The 3pπ level of KF²⁷⁺ at R = 0.4 bohr

An electron in ℝ³ has H = −½Δ − 19/r_A − 9/r_B in atomic units, with A and B fixed 0.4 apart. In ξ = (r_A+r_B)/0.4 and η = (r_B−r_A)/0.4, 3pπ has axial angular momentum m = 1, one node in ξ and no node in η. We enclose the 3pπ eigenvalue E.

Bounds are rounded outwards (lower ones down, upper ones up). Gaps and percentages come from the printed numbers, unless stated otherwise.

At R = 0 the level is the 3p state of charge 28, at −392/9. At large R, 3pπ becomes A's n = 3 parabolic state with n₁ = 1, n₂ = 0, at −361/18.

With E = −(25/2)p², 2r_Ar_B(H−E) splits into
X = −∂(ξ²−1)∂ + 1/(ξ²−1) + p²(ξ²−1) − 11.2ξ on ξ > 1 and Y = −∂(1−η²)∂ + 1/(1−η²) + p²(1−η²) − 4η on |η| < 1.
Let α be X's second eigenvalue, and β Y's lowest. Both grow with p, and they cancel at the p of 3pπ. So any p and λ with α ≥ λ ≥ −β prove E ≥ −(25/2)p², and the reverse inequalities prove the reverse.

For a lower bound take p = 1.64 and λ = −3.1, and put ν = 11.2/2p = 140/41 and x = 3.28(ξ−1). Expand in Laguerre functions, f = √x e^(−x/2) Σ cₖLₖ⁽¹⁾(x), whose squared norms go as the binomials C(k+1,1). X is the diagonal 6.56(k+1) − ν(ν−1) − 11.2, plus D†D with D = x d/dx + x/2 − 99/41, minus 1.64/(x+6.56). D†D is a sum of squares that link neighbouring k. The last term is −1/4 plus more squares, since f²x/(x+6.56) is the minimum of (f−d)² + xd²/6.56 over a second series d with coefficients dₖ. Dropping the squares that reach k ≥ 3 can only lower X + 3.1. It leaves a diagonal tail ≥ 9.64 and this form, exact in the proof and rounded here:
−10.04c₀² − 6.950c₁² + 9.255c₂² + (1.915c₀ + 2c₁)² + 2(0.9146c₁ + 3c₂)² + 0.25(c₀ − d₀)² + 0.5(c₁ − d₁)² + 0.75(c₂ − d₂)² + 0.07622(d₀ − d₁)² + 0.2287(d₁ − d₂)².
Gaussian elimination, here and below on the exact form, gives the pivots 0.326 (d₀), −6.31 (c₀), 0.788 (d₁), 1.18 (c₁), 0.892 (d₂), 2.53 (c₂). Each negative one counts an eigenvalue under λ, and with one negative pivot, α ≥ −3.1.

On series Σ (2l+1)uₗPₗ⁽¹⁾(η) of associated Legendre functions, Y − 3.1 has the form Σ C(l+1,2)[(2l+1)(l²+l−7.1)uₗ² + 4(l+2)(uₗ−uₗ₊₁)² + 2.6896(l+2)(l+3)(uₗ−uₗ₊₂)²/(2l+3)]. Dropping the squares that reach l ≥ 5 leaves a tail ≥ 22.9 and this symmetric 4×4 band matrix:
l | diagonal | to l+1 | to l+2 | pivot
1 | 3.155 | −12 | −6.455 | 3.16
2 | 66.55 | −48 | −23.05 | 20.9
3 | 380.3 | −120 | – | 115
4 | 1304 | – | – | 932
With no negative pivot, β ≥ 3.1 and E ≥ −(25/2)(1.64)² ≥ −33.62.

For an upper bound keep every square, but set the coefficients with k ≥ 3 or l ≥ 5 to zero, which can only raise α and β. At p = 1.63, λ = −3.2 and ν = 560/163, X + 3.2 gives
−10.10c₀² − 7.155c₁² + 8.827c₂² + (1.936c₀ + 2c₁)² + 2(0.9356c₁ + 3c₂)² + 3(−0.06442c₂)² + 0.25(c₀ − d₀)² + 0.5(c₁ − d₁)² + 0.75(c₂ − d₂)² + 0.07669(d₀ − d₁)² + 0.2301(d₁ − d₂)² + 0.4601d₂²,
with pivots 0.327 (d₀), −6.29 (c₀), 0.789 (d₁), 1.11 (c₁), 1.35 (d₂), −0.730 (c₂), so α < −3.2. Y − 3.2 gives Σ C(l+1,2)[(2l+1)(l²+l−7.2)uₗ² + 4(l+2)(uₗ−uₗ₊₁)² + 2.6569(l+2)(l+3)(uₗ−uₗ₊₂)²/(2l+3)], which is about −8.3 at (u₁, u₂, u₃, u₄) = (22, 5, 1, 0). So β < 3.2 and E < −33.21.

Keeping N Laguerre and L Legendre terms, and tuning p, gives these bounds on E. The spreads are the distances between the two bounds on α, and on β, at the true p.
N | L | α spread | β spread | lower | upper | gap/(−E) | time
0 | 0 | – | – | −59.6 | none | – | 9 ms
3 | 2 | 0.0002 | 3 | −41.0 | −32.8 | 25% | 8 ms
3 | 4 | 0.0002 | 0.03 | −33.370 | −33.296 | 0.22% | 7 ms
3 | 6 | 0.0002 | 3×10⁻⁵ | −33.29889 | −33.29826 | 0.0019% | 8 ms
4 | 8 | 6×10⁻⁶ | 8×10⁻⁹ | −33.298562 | −33.298546 | 4.8×10⁻⁵% | 7 ms
5 | 8 | 4×10⁻⁷ | 8×10⁻⁹ | −33.29855496 | −33.29855404 | 2.8×10⁻⁶% | 8 ms
The first row, with no squares, solves 8p + 5.6/p − 31.36/p² = 13.45. With long cuts but one whole group of squares omitted, the bound is −41.0 without 4(1−η) (23% too low), −40.5 without D†D (22% too low), −38.8 without p²(1−η²) (17% too low) and −33.48 without the differences of the dₖ (0.54% too low).

Uncertified, the eigenfunctions of X and Y for 3pπ have ⟨ξ⟩ = 2.163, ⟨ξ²⟩ = 5.766, ⟨η⟩ = 0.404 and ⟨η²⟩ = 0.306. So ⟨1/r_A⟩ = 5(2.163 + 0.404)/(5.766 − 0.306) = 2.35, ⟨1/r_B⟩ = 5(2.163 − 0.404)/(5.766 − 0.306) = 1.61. Their unrounded values give ⟨−½Δ⟩ = 25.9 and, by the virial theorem, dE/dR = 19.

Changing the number of ξ nodes from 1, cuts that reach a gap of 0.01% before rounding give:
level | ξ, η nodes | p | N | L | E
2pπ | 0, 0 | 2.3 | 2 | 6 | [−66.429, −66.425]
3pπ | 1, 0 | 1.6 | 3 | 5 | [−33.302, −33.298]
4pπ | 2, 0 | 1.3 | 4 | 5 | [−19.983, −19.982]
5pπ | 3, 0 | 1.0 | 8 | 5 | [−13.308, −13.307]
6pπ | 4, 0 | 0.87 | 12 | 5 | [−9.4919, −9.4918]
Written as −784/(2(n−δ)²), their midpoints have the quantum defects δ ≈ −0.429, −0.431, −0.429, −0.427 and −0.426.